The best order of 6 unequal screened charges in a linear harmonic trap

6 classical particles move on the x axis: 3 of kind A (charge q = 2, trap energy x²), 2 of kind B (charge q = 3, trap energy 1.5x²) and 1 of kind C (charge q = 9, trap energy 4.5x²). A pair at distance r adds qq′ exp(−r)/r. Find the order in the ground state, and enclose its energy E₀.

Bounds, including the cost of other orders, are rounded outwards (lower ones down, upper ones up), and the closest rival's energy down and its slack up. Percentages come from the printed bounds.

Clusters first. Write each trap energy as kx²/2. The k total 21, so Lagrange's identity bounds the trap energy below by Σ_pairs kk′r²/42, and each pair can be minimized alone.
pair | number | energy | best r | minimum
AA | 3 | (2/21)r² + 4 exp(−r)/r | 2.03 | 0.6513
AB | 6 | (1/7)r² + 6 exp(−r)/r | 2.03 | 0.9769
AC | 3 | (3/7)r² + 18 exp(−r)/r | 2.03 | 2.9307
BB | 1 | (3/14)r² + 9 exp(−r)/r | 2.03 | 1.4653
BC | 2 | (9/14)r² + 27 exp(−r)/r | 2.03 | 4.3960
So E₀ ≥ 26.86. The sum of a triple's three such pair energies has the minimum (certified as below) AAA 2.523 (×1), ABA 3.254 (×6), ACA 7.322 (×3), ABB 4.331 (×3), ACB 9.481 (×6), BCB 11.969 (×1). Each pair lies in 4 triples, and dividing the total by 4 gives E₀ ≥ 31.46. The 15 clusters of 4, divided by 6, give 36.78. The 6 clusters of 5, divided by 4, give 40.77.

In a fixed order each pair energy is convex in x′ − x, so it lies above its tangent at trial positions, a constant force qq′ e⁻ʳ(1 + r)/r². The particles then decouple. With G the net force on one from the others, minimizing kx²/2 − Gx gives E ≥ E_trial − Σ (kx − G)²/(2k) for that whole order. Take AABCBA at −2.77, −1.9, −1.04, 0.25, 1.62, 2.64. For each later particle, a row gives the distance, the pair energy and the force on that particle.
A₁ | 0.87, 1.9262, 4.14 | 1.73, 0.6149, 0.97 | 3.02, 0.2909, 0.387 | 4.39, 0.0169, 0.021 | 5.41, 0.0033, 0.004
A₂ | 0.86, 2.9523, 6.385 | 2.15, 0.9752, 1.429 | 3.52, 0.0505, 0.065 | 4.54, 0.0094, 0.011
B₃ | 1.29, 5.7615, 10.228 | 2.66, 0.2367, 0.326 | 3.68, 0.0411, 0.052
C₄ | 1.37, 5.0079, 8.663 | 2.39, 0.6901, 0.979
B₅ | 1.02, 2.1211, 4.201
particle | G | kx | slack
A₁ | −5.522 | −5.54 | 8.10×10⁻⁵
A₂ | −3.75 | −3.8 | 0.000625
B₃ | −3.251 | −3.12 | 0.00286
C₄ | 2.402 | 2.25 | 0.00128
B₅ | 4.874 | 4.86 | 3.27×10⁻⁵
A₆ | 5.247 | 5.28 | 0.000272
The rows' pair energies sum to 2.8522 + 3.9874 + 6.0393 + 5.698 + 2.1211, and the trap adds 24.0928. The minimum for AABCBA is therefore in [44.7856, 44.7908].

trial for AABCBA | lower | upper | gap/E₀
equal spacing 1.1 from −2.95, matched to the equilibrium | 14 | 48 | 76%
equilibrium rounded to 0.1 | 44.06 | 44.89 | 1.9%
equilibrium rounded to 0.01 | 44.7856 | 44.7908 | 0.012%
equilibrium rounded to 0.001 | 44.79020 | 44.79037 | 0.00038%
Measured from the final upper bound, the cluster bounds leave 40%, 30%, 18% and 9.0%.

The closest rival, ABACBA, taken at −2.73, −1.74, −0.91, 0.26, 1.63, 2.64, has the unbalanced forces −0.048, −0.084, 0.165, 0.003, −0.132, 0.087, so it can't go below its energy less its slack, 44.966 − 0.014 = 44.952. Certifying all 30 orders (up to reflection) at their equilibria, in interval arithmetic, took 0.03 s. The table has the lowest 14 and the highest two.
rank | order | spacings | E, at least
1 | AABCBA | 0.87, 0.86, 1.29, 1.37, 1.02 | 44.79035
2 | ABACBA | 0.99, 0.83, 1.17, 1.37, 1.02 | 44.965
3 | AACBBA | 0.90, 1.28, 1.28, 0.94, 0.99 | 44.987
4 | AABCAB | 0.87, 0.86, 1.29, 1.23, 0.94 | 45.225
5 | AAACBB | 0.87, 0.75, 1.18, 1.33, 1.06 | 45.240
6 | ABACAB | 0.99, 0.83, 1.17, 1.23, 0.94 | 45.401
7 | ABCAAB | 1.02, 1.37, 1.16, 0.72, 0.91 | 45.511
8 | AACBAB | 0.90, 1.28, 1.27, 0.82, 0.91 | 45.514
9 | AACABB | 0.90, 1.27, 1.15, 0.81, 1.03 | 45.636
10 | BAACAB | 0.91, 0.72, 1.16, 1.23, 0.94 | 45.94
11 | AABBCA | 0.86, 0.84, 0.88, 1.26, 1.48 | 46.36
12 | AAABCB | 0.85, 0.73, 0.78, 1.26, 1.52 | 46.37
13 | AABACB | 0.86, 0.84, 0.78, 1.14, 1.52 | 46.39
14 | ABBACA | 0.98, 0.92, 0.77, 1.13, 1.47 | 46.63
29 | BAAABC | 0.89, 0.68, 0.65, 0.74, 1.26 | 50.58
30 | BBAAAC | 1.01, 0.76, 0.64, 0.64, 1.13 | 50.82
The first equilibrium's energy is at most 44.79036. So 44.79035 ≤ E₀ ≤ 44.79036, and the ground state is AABCBA. Any inequivalent order costs at least 0.17 more, about 0.38% of E₀.